Stark shift of isopropyl isocyanate at 10 kV/cm

Treat isopropyl isocyanate (SMILES CC(C)N=C=O), with the dihedral H–C–N–C near 0°, as a rigid rotor with principal axes a, b and c, ignoring nuclear spin and any torsion or inversion (whose tunnelling can average away a component of a real dipole). Its calculated dipole (B3LYP/def2-SVPD) is 3.19 D along the a axis and 0.71 D along the c axis. With no angular momentum about the field, a state is a function of the field's direction n = (x, y, z) in the frame (a, b, c). In GHz, with its rounded rotational constants, a coupling of 0.5034 per D·kV/cm and L = −i n×∇ on the unit sphere,

H = 8.04 L_x² + 1.93 L_y² + 1.63 L_z² − 16.1x − 3.6z.

Bound its lowest eigenvalue E, and how well 10 kV/cm orients the dipole. All claims are about this model, not about experiment.

Bounds, including derived ones and any figure marked "at least", are rounded outwards (lower ones down, upper ones up), and the field term's minimum is rounded down. Gaps and percentages come from the printed bounds.

The field term alone gives E ≥ −16.4976. To use the kinetic energy, take Barta's bound E ≥ min Hψ/ψ with ψ = exp(k·n). The linear part of this local energy is (3.56k_x − 16.1)x + (9.97k_z − 3.6)z, when k_y = 0, and the rest is −8.04(n×k)_x² − 1.93(n×k)_y² − 1.63(n×k)_z². Cancelling the linear part, with k ≈ (4.52, 0, 0.361), proves E ≥ −39.8, worse than before. The better choice k = (1.8, 0, 0.234) has

Hψ/ψ ≈ −9.692x − 1.267z − 0.1057x² + 1.6258xz − 5.7214y² − 6.2532z².

Add 6.365(x² + y² + z² − 1), which is zero, and complete the squares:

6.259(x + 0.1299z − 0.7742)² + 0.6436y² + 0.006224(z − 0.6661)² − 10.1196.

Done in exact fractions, this gives E ≥ −10.120.

From above, k = (2.1, 0, 0.26) has |⟨n⟩| = coth 2|k| − 1/(2|k|) = 0.764131, with |k| = 2.11603, and energy (0.764131/2.11603)(1.78·2.1² + 4.985·0.26² − 16.1·2.1 − 3.6·0.26). Hence E ≤ −9.590.

For a convergent ladder, keep the spherical harmonics up to J, and within the rest replace the field term by its minimum, about −16.4976. That lowers H and leaves only shell J + 1 coupled; higher shells lie above 1.63(J + 2)(J + 3) − 16.4976. At J = 0 the coupled levels solve E = −16.1²/[3(−12.94 − E)] − 3.6²/[3(−6.53 − E)], the rest of shell 1 lies at −6.83, and the bound is the least of all these.

J | lower | Ritz (upper) | gap/|E| | time
0 | −18 | 0 | 187% | 5 ms
1 | −13.0 | −7.8 | 54% | 6 ms
2 | −9.87 | −9.41 | 4.8% | 6 ms
3 | −9.626 | −9.609 | 0.18% | 6 ms
4 | −9.61998 | −9.61962 | 0.0037% | 8 ms
5 | −9.6198862 | −9.6198820 | 4.4×10⁻⁵% | 10 ms
6 | −9.6198854 | −9.6198853 | 1.0×10⁻⁶% | 10 ms

So the exponentials miss E by 5.2% from below and 0.31% from above, and the ladder passes them at J = 2 and J = 3. Second-order perturbation theory, −(16.1²/3.56 + 3.6²/9.97)/3 = −24.7, is too low by at least 15. Harmonic libration about the field, with quanta 7.980 and 7.991, gives half their sum less 16.4976, or −8.512, too high by at least 1.1. Taken alone, the dipole along a gives [−9.4529, −9.4528] and the dipole along c gives [−0.42167, −0.42166]; their sum is too low by at least 0.25.

E is concave in the field, and its slope against the relative field is −√(16.1² + 3.6²)⟨cos⟩, for the angle between dipole and field. At 9.9 and 10.1 kV/cm it is at least −9.49475 and −9.74523, against at most −9.61988 midway. So (−9.49475 + 9.61988)/0.01 ≤ √(16.1² + 3.6²)⟨cos⟩ ≤ (−9.61988 + 9.74523)/0.01, and for isopropyl isocyanate ⟨cos⟩ lies in [0.7584, 0.7599]. The last Ritz state has ⟨n⟩ = (0.757, 0, 0.093), uncertified, for a dipole along (0.976, 0, 0.218). The next eigenvalue of this H, 3.56 above E without a field, lies in [2.646903, 2.646906] by the last row's matrices, which is 12.2667 to 12.2668 above it.

Gaps and ratios use the printed bounds unless stated. Intermediate decimals and uncertified values are each rounded from full precision. The comparisons with E use the table's best bounds, which are tighter than the worked exponentials'.